How much charge puts NeH¹⁰⁺'s 1sσ level at −50?

An electron in ℝ³ has H = −½Δ − λ(10/r_A + 1/r_B) in atomic units, with A and B fixed 0.3 apart. 1sσ is the lowest level with axial angular momentum 0. We enclose the coupling λ at which its energy is −50.

Bounds are rounded outwards (lower ones down, upper ones up), and the denominator ⟨P·WP⟩ is rounded down. Gaps come from the printed bounds.

Put ξ = (r_A+r_B)/0.3, η = (r_B−r_A)/0.3 and ψ = e^(−1.5ξ)P(ξ,η). Times 2r_Ar_B, the equation becomes LP = λWP, with W = 3.3ξ + 2.7η ≥ 0.6 and
LP = −(ξ²−1)(P_ξξ − 3P_ξ) − 2ξ(P_ξ − 1.5P) − (1−η²)(P_ηη − 2.25P) + 2ηP_η.
L is symmetric for the weight e^(−3ξ), under which ξ and η are independent, with ⟨ξ⟩ = 4/3, ⟨ξ²⟩ = 17/9, ⟨η²⟩ = 1/3, ⟨η⁴⟩ = 1/5, ⟨η⁶⟩ = 1/7, ⟨η⁸⟩ = 1/9, ⟨η¹⁰⟩ = 1/11 and ⟨η¹²⟩ = 1/13.

λ is the lowest eigenvalue of this problem, and Temple's bound needs a floor ρ under the second. The values of 1/λ are the eigenvalues of the attraction relative to −½Δ + 50. For one charge Z they are (1/10)Z times 1 (once), 1/2, 1/3, …, from hydrogen's levels at m = 0. By Weyl's inequality, the sum's second is at most A's second plus B's first. So 1/λ₂ ≤ (1)(1/2) + (1/10)(1), and ρ = 5/3 will do. Adding the two top ones already gives λ ≥ 10/11.

L acts as
L(1) = 2.25 + 3ξ − 2.25η²,
L(η) = 4.25η + 3ξη − 2.25η³,
L(η²) = −2 + 8.25η² + 3ξη² − 2.25η⁴,
L(η³) = −6η + 14.25η³ + 3ξη³ − 2.25η⁵,
L(η⁴) = −12η² + 22.25η⁴ + 3ξη⁴ − 2.25η⁶,
so P = 11 + 15η + 11η² + 6η³ + 2η⁴ has LP = 2.75 + 33ξ + 27.75η + 45ξη + 42η² + 33ξη² + 51.75η³ + 18ξη³ + 19.75η⁴ + 6ξη⁴ − 13.5η⁵ − 4.5η⁶ and WP = 36.3ξ + 29.7η + 49.5ξη + 40.5η² + 36.3ξη² + 29.7η³ + 19.8ξη³ + 16.2η⁴ + 6.6ξη⁴ + 5.4η⁵.
Then ⟨P·LP⟩/⟨P·WP⟩ ≈ 2129.206/2200.911, the mean, is between 0.96741 and 0.96743, so λ ≤ 0.96743. The residual f = LP − 0.97WP is
2.75 − 2.211ξ − 1.059η − 3.015ξη + 2.715η² − 2.211ξη² + 22.941η³ − 1.206ξη³ + 4.036η⁴ − 0.402ξη⁴ − 18.738η⁵ − 4.5η⁶.
Averaged over η, f² is about 23.302 − 36.237ξ + 14.445ξ², and its exact coefficients give ⟨f²⟩ ≤ 2.28. The variance is at most ⟨f²/W⟩/⟨P·WP⟩, and W ≥ 0.6 puts that under 2.28/(0.6×2200.911) ≤ 0.00173. Temple's bound, mean − variance/(ρ − mean), is λ ≥ 0.96741 − 0.00173/(5/3 − 0.96743) ≥ 0.9649.

Goerisch's device recovers what W ≥ 0.6 wastes: for any polynomial w, ⟨f²/W⟩ ≤ 2⟨fw⟩ − ⟨Ww²⟩ + ⟨(f−Ww)²⟩/0.6. From 3.80 at w = 0, the best w of degrees (0,1) in ξ and η gives 3.34 (λ ≥ 0.96523), (1,2) gives 1.33 (λ ≥ 0.96654), (1,4) gives 0.965 (λ ≥ 0.96678), (2,6) gives 0.372 (λ ≥ 0.96716) and (4,8) gives 0.350 (λ ≥ 0.96718).

At w = 0, dropping any term but the 11 from 11 + 15η + 11η² + 6η³ + 2η⁴ leaves only λ ≤ 1.14 without 15η, [0.08, 1.02] without 11η², [0.770, 0.978] without 6η³ and [0.940, 0.969] without 2η⁴.

Lehmann's method maximizes Temple's bound over all P of given degrees in ξ and η, still with ρ = 5/3. The small w has the same degrees as P, and the large w, which the gap refers to, one more in ξ and two more in η. Each row raises whichever degree turns out to help more.
degrees | λ ≥ (small w) | λ ≥ (large w) | λ ≤ | gap/λ | time
(0,0) | none | 0.525 | 1.250 | 75% | 2 ms
(0,1) | 0.624 | 0.919 | 1.016 | 10% | 3 ms
(0,2) | 0.926 | 0.957 | 0.973 | 1.7% | 4 ms
(0,3) | 0.9609 | 0.9658 | 0.9677 | 0.20% | 6 ms
(0,4) | 0.96558 | 0.96710 | 0.96742 | 0.033% | 8 ms
(1,4) | 0.967039 | 0.967239 | 0.967334 | 0.0098% | 30 ms
(1,5) | 0.967240 | 0.967309 | 0.967327 | 0.0019% | 40 ms
(2,5) | 0.9673101 | 0.9673202 | 0.9673242 | 0.00041% | 80 ms
(2,6) | 0.9673169 | 0.9673225 | 0.9673240 | 0.00016% | 0.1 s

By scaling, charges 10 and 1 at the distance 0.3λ have the energy (−50)/λ². By the virial theorem, distance times energy falls as they part, so NeH¹⁰⁺ at 0.3 has 1sσ below (−50)/0.967324 ≤ −51.68.